Eight impenetrable particles of unequal masses

Point particles of masses 2, 6, 2, 3, 6, 3, 6 and 6 keep that order in a hard box of length 1. H = −Σ(1/mᵢ)∂ᵢ², and ψ vanishes at every contact, so this is a billiard in an 8-simplex. Bound its ground energy E, in units of π².

Bounds are rounded outwards (lower ones down, upper ones up). Percentages come from the printed bounds.

Equal masses m are free fermions with E = 204/m, and adding mass lowers E, so 34 ≤ E ≤ 102.

Let s₀, …, s₈ be the gaps. Their product φ is positive, and its local energy Hφ/φ, whose minimum is a lower bound (Barta), is 1/(s₀s₁) + 1/(3s₁s₂) + 1/(s₂s₃) + 2/(3s₃s₄) + 1/(3s₄s₅) + 2/(3s₅s₆) + 1/(3s₆s₇) + 1/(3s₇s₈). Apply AM–GM with the weights (8, 2, 7, 5, 3, 6, 3, 5)/39. The resulting monomial is least at s = (8, 10, 9, 12, 8, 9, 9, 8, 5)/78, so π²E ≥ 8×39³/(5⁵·8²⁴·9²⁷·10¹⁰·12¹⁴·14⁷·15⁵·16⁸·18¹²·30⁵)^(1/39), or E ≥ 35.73.

Dropping the kinetic energy of every (k + 1)-th particle turns it into a wall that may stand anywhere. A block between walls costs e/length², and by Hölder the blocks together cost at least (Σ∛e)³. Unequal blocks are triangles and tetrahedra, certified by finite elements. Their e and all cube roots are rounded down.

k | frozen particles | blocks' masses and e | cost
1 | 1, 3, 5, 7 | (6) 1/6; (3) 1/3; (3) 1/3; (6) 1/6 | (0.550 + 0.693 + 0.693 + 0.550)³ ≥ 15.36
1 | 2, 4, 6, 8 | (2) 1/2; (2) 1/2; (6) 1/6; (6) 1/6 | (0.793 + 0.793 + 0.550 + 0.550)³ ≥ 19.37
2 | 1, 4, 7 | (6, 2) 1.555; (6, 3) 1.214; (6) 1/6 | (1.158 + 1.066 + 0.550)³ ≥ 21.34
2 | 2, 5, 8 | (2) 1/2; (2, 3) 2.062; (3, 6) 1.214 | (0.793 + 1.272 + 1.066)³ ≥ 30.69
2 | 3, 6 | (2, 6) 1.555; (3, 6) 1.214; (6, 6) 5/6 | (1.158 + 1.066 + 0.941)³ ≥ 31.70
3 | 1, 5 | (6, 2, 3) 4.358; (3, 6, 6) 3.054 | (1.633 + 1.450)³ ≥ 29.30
3 | 2, 6 | (2) 1/2; (2, 3, 6) 4.415; (6, 6) 5/6 | (0.793 + 1.640 + 0.941)³ ≥ 38.40
3 | 3, 7 | (2, 6) 1.555; (3, 6, 3) 3.907; (6) 1/6 | (1.158 + 1.575 + 0.550)³ ≥ 35.38
3 | 4, 8 | (2, 6, 2) 5.418; (6, 3, 6) 2.964 | (1.756 + 1.436)³ ≥ 32.52

Each particle moves in k of its k + 1 rows, so E ≥ 15.36 + 19.37 ≥ 34.73, E ≥ (21.34 + 30.69 + 31.70)/2 ≥ 41.86 and E ≥ (29.30 + 38.40 + 35.38 + 32.52)/3 ≥ 45.20. From above, try Πsᵃ, with a power a for each gap.

gap | adjacent Σ1/m | a | Σ(1/m)/(2a − 1) | mean s
s₀ | 1/2 | 3/2 | 1/4 | 4/35 = 0.114
s₁ | 1/2 + 1/6 = 2/3 | 3/2 | 1/3 | 4/35 = 0.114
s₂ | 1/6 + 1/2 = 2/3 | 3/2 | 1/3 | 4/35 = 0.114
s₃ | 1/2 + 1/3 = 5/6 | 7/4 | 1/3 | 4.5/35 = 0.129
s₄ | 1/3 + 1/6 = 1/2 | 3/2 | 1/4 | 4/35 = 0.114
s₅ | 1/6 + 1/3 = 1/2 | 3/2 | 1/4 | 4/35 = 0.114
s₆ | 1/3 + 1/6 = 1/2 | 3/2 | 1/4 | 4/35 = 0.114
s₇ | 1/6 + 1/6 = 1/3 | 5/4 | 2/9 | 3.5/35 = 0.100
s₈ | 1/6 | 1 | 1/6 | 3/35 = 0.086

With Σ(2a + 1) = 35 and the fourth column's sum, Dirichlet's integral gives π²E ≤ 34×33×(43/18)/4. A polynomial factor improves on it:

degree | terms | E ≤ | excess over 45.20 | time
0 | 1 | 67.90 | 50% | 7 ms
1 | 9 | 67.27 | 49% | 8 ms
2 | 45 | 62.00 | 37% | 10 ms
3 | 165 | 60.59 | 34% | 60 ms

So 45.20 ≤ E ≤ 60.59, where the lower bound is that of k = 3. The last trial state has the mean gaps (0.111, 0.121, 0.123, 0.134, 0.113, 0.112, 0.111, 0.097, 0.078).